Zero-range trimers of two identical ²³Na bosons and one ⁸⁸Sr atom

Two identical ²³Na bosons and one ⁸⁸Sr atom are at rest in the continuum, with orbital angular momentum L = 0. Units are such that ħ²/2m = 1 and 23/88. The ²³Na–⁸⁸Sr and ²³Na–²³Na pairs have zero-range s-wave forces, which act only while the third particle's wave number q is below Λ = 1. The scattering length is a₁ = −30, −200, −1000, ∞, 1000, 200 or 10 for the first, with a₂ = 200. Enclose the trimers' energies E = −B.

Bounds and ranges are rounded outwards (lower ends down, upper ends up), with λ and each entry of Schur's maximum rounded up. Percentage excesses come from the printed bounds.

Counting levels. Below the dimer threshold, the number of levels under −B equals the number of eigenvalues above 1 of the Skorniakov–Ter-Martirosian kernel K(q, q′) on 0 < q < Λ (Birman–Schwinger). With k = ħ²/2m, a pair ij and its spectator l have kinetic energy κp² + νq², where κ = kᵢ + kⱼ and ν = kₗ + kᵢkⱼ/κ, and d(q) is the pair's inverse scattering amplitude. Passing a particle k from a pair κ to a pair κ′ contributes w/(π sin φ) times the Legendre function Q₀(z) = artanh(1/z), where sin φ = k/√(κκ′) and w counts the exchanges:
²³Na–⁸⁸Sr has κ = 111/88 and ν = 134/111, so d₁(q) = √(0.9571q² + (88/111)B) − 1/a₁;
²³Na–²³Na has κ = 2 and ν = 67/88, so d₂(q) = √((67/176)q² + (1/2)B) − 1/a₂;
w = 1 and sin φ ≈ 0.2072 give K₁₁ ≈ 1.536 Q₀[((111/88)q² + (111/88)q′² + B)/((23/44)qq′)]/√(d₁(q) d₁(q′));
w = √2 and sin φ ≈ 0.6296 give K₁₂ ≈ 0.7150 Q₀[(2q² + (111/88)q′² + B)/(2qq′)]/√(d₁(q) d₂(q′)).
K is symmetric, and its other blocks vanish. These decimals are rounded, and everything is calculated from the unrounded κ, ν and sin φ.

Scale invariance. At B = 1/a = 0 and without the cut-off, each block multiplies q^(is − 1/2) by 2w sinh(φs)/[s sin 2φ cosh(πs/2)], with q measured in units of √κ. At s = 0 these form the matrix [1.02964, 1.96900; 1.96900, 0], whose top eigenvalue is at most λ = 2.551. It falls to 1 at s₀ ∈ [1.05669, 1.05670], so when every a is infinite there is an Efimov tower, with energy ratios tending to exp(2π/s₀) ≈ 382. Since Q₀ is positive and falls as B grows, Schur's test rules out levels below −B if d(q) ≥ λq√(ν/κ) for all q < Λ. Take a₁ = −200, where the threshold is at B ≈ 5.000×10⁻⁵. The worst q is Λ, so B ≤ max of κ(λΛ√(ν/κ) + 1/a)² − νΛ², that is of 6.62 and 4.23.

Sharper tests. A trace of K² or K⁴ below 1 also excludes levels. For two-sided bounds, K is interpolated at n Gauss points on each of about 5 panels (more at shallower depths). Analyticity bounds the error in the Hilbert–Schmidt norm by a δ ∝ 3⁻ⁿ, and no eigenvalue moves by more. For the lowest level:
test | B ≥ | B ≤ | its excess over the best lower bound | time
Schur's test | – | 6.62 | 12017% | <0.01 s
tr K² < 1 | – | 0.0979 | 79% | 0.06 s
tr K⁴ < 1 | – | 0.0616 | 13% | 0.06 s
n = 7, δ ≈ 0.12 | 0.028 | 0.099 | 81% | 0.1 s
n = 10, δ ≈ 0.0044 | 0.0534 | 0.0559 | 2.3% | 0.1 s
n = 14, δ ≈ 5.4×10⁻⁵ | 0.054618 | 0.054650 | 0.030% | 0.1 s
n = 19, δ ≈ 2.2×10⁻⁷ | 0.05463383 | 0.05463408 | 0.00046% | 0.1 s
At that level K's largest eigenvalues in size are about 1.000, −0.600, 0.191, −0.121 and 0.038; all but the 1 are slack in the traces. The leading eigenvector is 63% ²³Na–⁸⁸Sr and 37% ²³Na–²³Na. As the depth below threshold shrinks, the three highest eigenvalues rise (uncertified; the trace runs over all, unrounded):
depth | first | second | third | tr K²
5 | 0.0484 | 0.00024 | 1.7×10⁻⁶ | 0.003186
0.5 | 0.4044 | 0.0251 | 0.00188 | 0.2219
0.05 | 1.022 | 0.2009 | 0.0406 | 1.480
0.005 | 1.494 | 0.5069 | 0.1622 | 3.452
0.0005 | 1.788 | 0.8202 | 0.3410 | 5.554
5×10⁻⁶ | 2.038 | 1.192 | 0.6082 | 8.715
5×10⁻⁸ | 2.078 | 1.257 | 0.6538 | 9.427

The spectrum, with n = 19 (14 for the last column) and up to five levels. Depths are measured from the threshold.
a₁ | threshold B | depths of the levels | any other is shallower than
−30 | 5.000×10⁻⁵ | [0.04623, 0.04624] | 5×10⁻⁹
−200 | 5.000×10⁻⁵ | [0.05458, 0.05459]; [0.0001007, 0.0001008] | 5×10⁻⁹
−1000 | 5.000×10⁻⁵ | [0.05582, 0.05583]; [0.0001555, 0.0001556] | 5×10⁻⁹
∞ | 5.000×10⁻⁵ | [0.05614, 0.05615]; [0.0001716, 0.0001717] | 5×10⁻⁹
1000 | 5.000×10⁻⁵ | [0.05645, 0.05646]; [0.0001888, 0.0001889] | 5×10⁻⁹
200 | 5.000×10⁻⁵ | [0.05772, 0.05773]; [0.0002689, 0.0002690] | 5×10⁻⁹
10 | 0.01261 | [0.08059, 0.08060] | 1×10⁻⁶